Hydrogen in a spherical cavity: Temple and Lehmann bounds

In atomic units, H = −½∇² − 1/r acts in the 3D continuum region r < 6, with ψ = 0 at r = 6. Enclose E, the lowest level with ℓ = 2. Levels are counted within that sector.

Bounds, including intermediate ones, are rounded outwards (lower ones down, upper ones up). Gaps and percentages come from the printed numbers.

If E < ρ ≤ E₂, the second level, then (H − E)(H − ρ) ≥ 0. That gives Temple's E ≥ ⟨H⟩ − variance/(ρ − ⟨H⟩) whenever ⟨H⟩ < ρ. Removing the wall at r = 6 lowers every level, to the Coulomb level n = 2 + 2 = 4, so E₂ ≥ −1²/(2·4²) = −0.03125. A share 0.22 of the kinetic energy holds −1/r above its level n = 3, −(1/18)/0.22. The other 0.78 sees the empty cavity, whose second level exceeds 1.148, so E₂ ≥ 0.78·1.148 − (1/18)/0.22 ≥ 0.6429. The tangent 1/r ≤ (9/8)/r² + 2/9 turns the empty cavity's Bessel order 5/2 into 2. That function's second positive zero exceeds 8.417, so E₂ ≥ 8.417²/72 − 2/9 ≥ 0.7617. Rounding down, take ρ = 0.76.

Put r = 6x and write the radial function as r² f(x). On 0 < x < 1,
  Hf = [−x f″ − 6f′ − 12f]/(72x).
The measure is x⁶ dx, and f needs f(1) = 0. The first three basis functions are
  f₁ = 1 − x,  Hf₁ = −(1/12)/x + 1/6
  f₂ = x − x²,  Hf₂ = −(1/12)/x + 1/36 + (1/6)x
  f₃ = x² − x³,  Hf₃ = −7/36 + (1/6)x + (1/6)x²
i, j | ⟨fᵢ, fⱼ⟩ | ⟨fᵢ, Hfⱼ⟩ | ⟨Hfᵢ, Hfⱼ⟩
1, 1 | 1/252 | 1/1008 | 11/15120
1, 2 | 1/360 | 5/6048 | 19/22680
2, 2 | 1/495 | 17/22680 | 13/12960
1, 3 | 1/495 | 1/1440 | 11/12096
2, 3 | 1/660 | 19/28512 | 607/544320
3, 3 | 1/858 | 1/1620 | 541/427680

Alone, f₁ has ⟨H⟩ = 1/4 ≈ 0.250 and variance 0.1208. Subtracting 0.1208/0.51 ≈ 0.237 gives E ≥ 0.013.
The 2×2 secular equation 3024ε² − 3880ε + 605 = 0 has roots 0.18165 and 1.1015 (rounded up), so E ≤ 0.18165. Lehmann's vector, which maximizes the Temple bound, is near
  f = 9f₁ − 7f₂ = 9 − 16x + 7x²,
  Hf = −(1/6)/x + 47/36 − (7/6)x,
with ⟨H⟩ = 3223/17568 ≈ 0.18346 and variance 0.002189. Subtracting 0.002189/0.5765 ≈ 0.00380 gives E ≥ 0.17966.
The 3×3 secular equation 18144ε³ − 64152ε² + 48246ε − 6721 = 0 has roots 0.18036, 0.80551 and 2.5499 (rounded up), so E ≤ 0.18036. Lehmann's vector is near
  f = 7f₁ − 9f₂ + 3f₃ = 7 − 16x + 12x² − 3x³,
  Hf = (1/6)/x + 1/3 − x + ½x²,
with ⟨H⟩ = 351/1946 ≈ 0.18036999 and variance 3.347e-5. Subtracting 3.347e-5/0.5796 ≈ 0.00005775 gives E ≥ 0.1803122.

More polynomials close the gap, which is given relative to Δ = E₂ − E ≈ 0.622:
functions | Ritz upper | Temple with Ritz's vector | Lehmann lower | gap/Δ | seconds
1 | 0.26 | 0.01 | 0.01 | 0.40 | 0.001
2 | 0.1817 | 0.1719 | 0.1798 | 0.0031 | 0.002
3 | 0.180351 | 0.180289 | 0.180313 | 6.1e-5 | 0.003
4 | 0.1803421 | 0.1803211 | 0.1803355 | 1.1e-5 | 0.003
6 | 0.1803410197 | 0.1803410141 | 0.1803410173 | 3.9e-9 | 0.005

The lower bound that each floor gives, with three functions (the last is min Hψ/ψ for a polynomial with one node):
floor | ρ | Lehmann
free atom | −0.03125 | no bound
shared kinetic energy | 0.6429 | 0.1803037
inverse-square tangent | 0.7617 | 0.1803138
local energy | 0.802 | 0.1803165
At ρ = 0.76, raising the lower bound from 0.180313 to 0.1803410173 closes 74% of the 3-function gap.

Local-energy bounds on the same level as the outer wall moves:
outer wall's r | lower | upper
4.2 | 0.54425 | 0.54426
5.4 | 0.25844 | 0.25845
6 | 0.18034 | 0.18035
7.8 | 0.05435 | 0.05436